The monomer–dimer gas on a three-dimensional net with coordination 3, 5 and 6

The infinite net has sites A, B and C in each cell (r₁,r₂,r₃). The bonds are A–B, A–B(0,−1,0), A–C(1,0,−1), B–B(0,0,1), B–C, B–C(0,1,0), C–C(0,1,0) and their translates, where a bare letter means cell 0. Dimers cover bonds, no two sharing a site, with activity z = 1. Bound the pressure p = lim (ln Z)/N per site.

Bounds are rounded outwards (lower ones down, upper ones up). Gaps and percentages come from the printed numbers.

By Heilmann–Lieb the matching polynomial's roots are real, with squares x ≤ 4(6 − 1) = 20. So p is the mean of g(x) = ½ ln(1 + x), whose derivatives alternate in sign. By Godsil, ⟨xᵏ⟩ counts closed walks of length 2k on the tree of self-avoiding paths.

From A, the paths of 1, 2, … steps number 3, 14, 58, 204, 760, and the closed walks of 2, 4, … steps 3, 3² + 2×5 + 4 = 23, 3³ + 2×3×14 + 2×5² + 4² + 58 = 235, then 2715 and 33487.
From B, the paths of 1, 2, … steps number 6, 22, 80, 304, 1124, and the closed walks of 2, 4, … steps 6, 6² + 2×2 + 2×5 + 2×4 = 58, 6³ + 2×6×22 + 2×2² + 2×5² + 2×4² + 80 = 650, then 7850 and 99232.
From C, the paths of 1, 2, … steps number 5, 20, 74, 276, 1022, and the closed walks of 2, 4, … steps 5, 5² + 2 + 2×5 + 2×4 = 45, 5³ + 2×5×20 + 2² + 2×5² + 2×4² + 74 = 485, then 5713 and 70985.
With one ring of 3 bonds per cell, the mean first departs from that on the tree of all non-reversing paths at k = 3: 1376/3 − 6×1/3 = 1370/3.

For k = 0, 1, …, the moments mₖ = ⟨xᵏ⟩ begin 1, 14/3, 42, 1370/3, 5426, 203704/3, 879390, 35016016/3. The means of (20 − x)xᵏ begin 46/3, 154/3, 1150/3, 11122/3, 121856/3, 1435910/3.

A Gauss, Radau or Lobatto rule replaces the spectrum by a few weighted nodes with the same moments up to order K, fixing none, one or both ends of x's range as nodes. The others are the roots of a polynomial that is orthogonal under the weight which vanishes at those ends. The rule integrates a Hermite interpolant of g, whose remainder has one sign, so rules with a node at 0 give lower bounds and the others upper bounds.
K = 1: Lobatto gives (23/30) g(0) + (7/30) g(20), so p ≥ 0.355.
   Gauss gives g(14/3), so p ≤ 0.868.
K = 2: Radau gives (13/27) g(0) + (14/27) g(9), so p ≥ 0.596.
   Radau gives 0.9208 g(77/23) + (91/1149) g(20) ≈ 0.677 + 0.121, so p ≤ 0.798.
K = 3: Lobatto gives 0.4230 g(0) + 0.5485 g(575/77) + 0.02853 g(20) ≈ 0 + 0.586 + 0.043, so p ≥ 0.629.
   Gauss, from the roots of 91x² − 1173x + 1652, gives 0.6839 g(1.609) + 0.3161 g(11.28) ≈ 0.3279 + 0.3964, so p ≤ 0.725.
K = 4: Radau, from the roots of 413x² − 6909x + 21766, gives 0.3156 g(0) + 0.4695 g(4.210) + 0.2149 g(12.52) ≈ 0 + 0.387 + 0.280, so p ≥ 0.667.
   Radau, from the roots of 608x² − 6969x + 8131, gives 0.63203 g(1.318) + 0.35774 g(10.14) + 0.010228 g(20) ≈ 0.266 + 0.431 + 0.016, so p ≤ 0.713.
K = 5: Lobatto, from the roots of 97572x² − 1493881x + 4108879, gives 0.28864 g(0) + 0.45540 g(3.594) + 0.25223 g(11.72) + 0.0037317 g(20) ≈ 0 + 0.3472 + 0.3207 + 0.0057, so p ≥ 0.673.
   Gauss, from the roots of 8244x³ − 170621x² + 856095x − 593788, gives 0.5117 g(0.8233) + 0.3345 g(6.582) + 0.15375 g(13.291) ≈ 0.154 + 0.339 + 0.204, so p ≤ 0.697.

Gaps are relative to the last row's midpoint, p ≈ 0.687, and some odd K are skipped.
K | p ≥ | p ≤ | gap/p
6 | 0.682 | 0.695 | 1.9%
7 | 0.6835 | 0.6901 | 0.96%
8 | 0.6857 | 0.6893 | 0.52%
10 | 0.6868 | 0.6879 | 0.16%
12 | 0.68713 | 0.68746 | 0.048%
These rules and 12 exact moments took 1 s. The Mayer series begins 7/3 − 21/2 + 685/9 − 2713/4 ≈ −610.3, with growing terms. Over a range of z, K = 8 gives:
z | p ≥ | p ≤
1/4 | 0.322658 | 0.322704
1/2 | 0.48529 | 0.48585
1 | 0.6857 | 0.6893
2 | 0.916 | 0.931
4 | 1.169 | 1.206
10 | 1.523 | 1.609

The covered share of the sites is ρ = ⟨zx/(1 + zx)⟩. Its derivatives in x alternate too, and the rules without the top node are Padé approximants. These are the first few.
ρ ≤ 14z/(3 + 14z) ≤ 0.8236
ρ ≥ 14z/(3 + 27z) ≥ 0.4666
ρ ≤ (1274z + 4956z²)/(273 + 3519z + 4956z²) ≤ 0.7122
ρ ≥ (5782z + 44688z²)/(1239 + 20727z + 65298z²) ≥ 0.5783
ρ ≤ (115416z + 1349950z² + 1781364z³)/(24732 + 511863z + 2568285z² + 1781364z³) ≤ 0.6645
K = 12 gives 0.6330 ≤ ρ ≤ 0.6352. The Bethe approximation, which ignores rings, gives p ≈ 0.68796, and that lies 0.073% of p above the upper bound.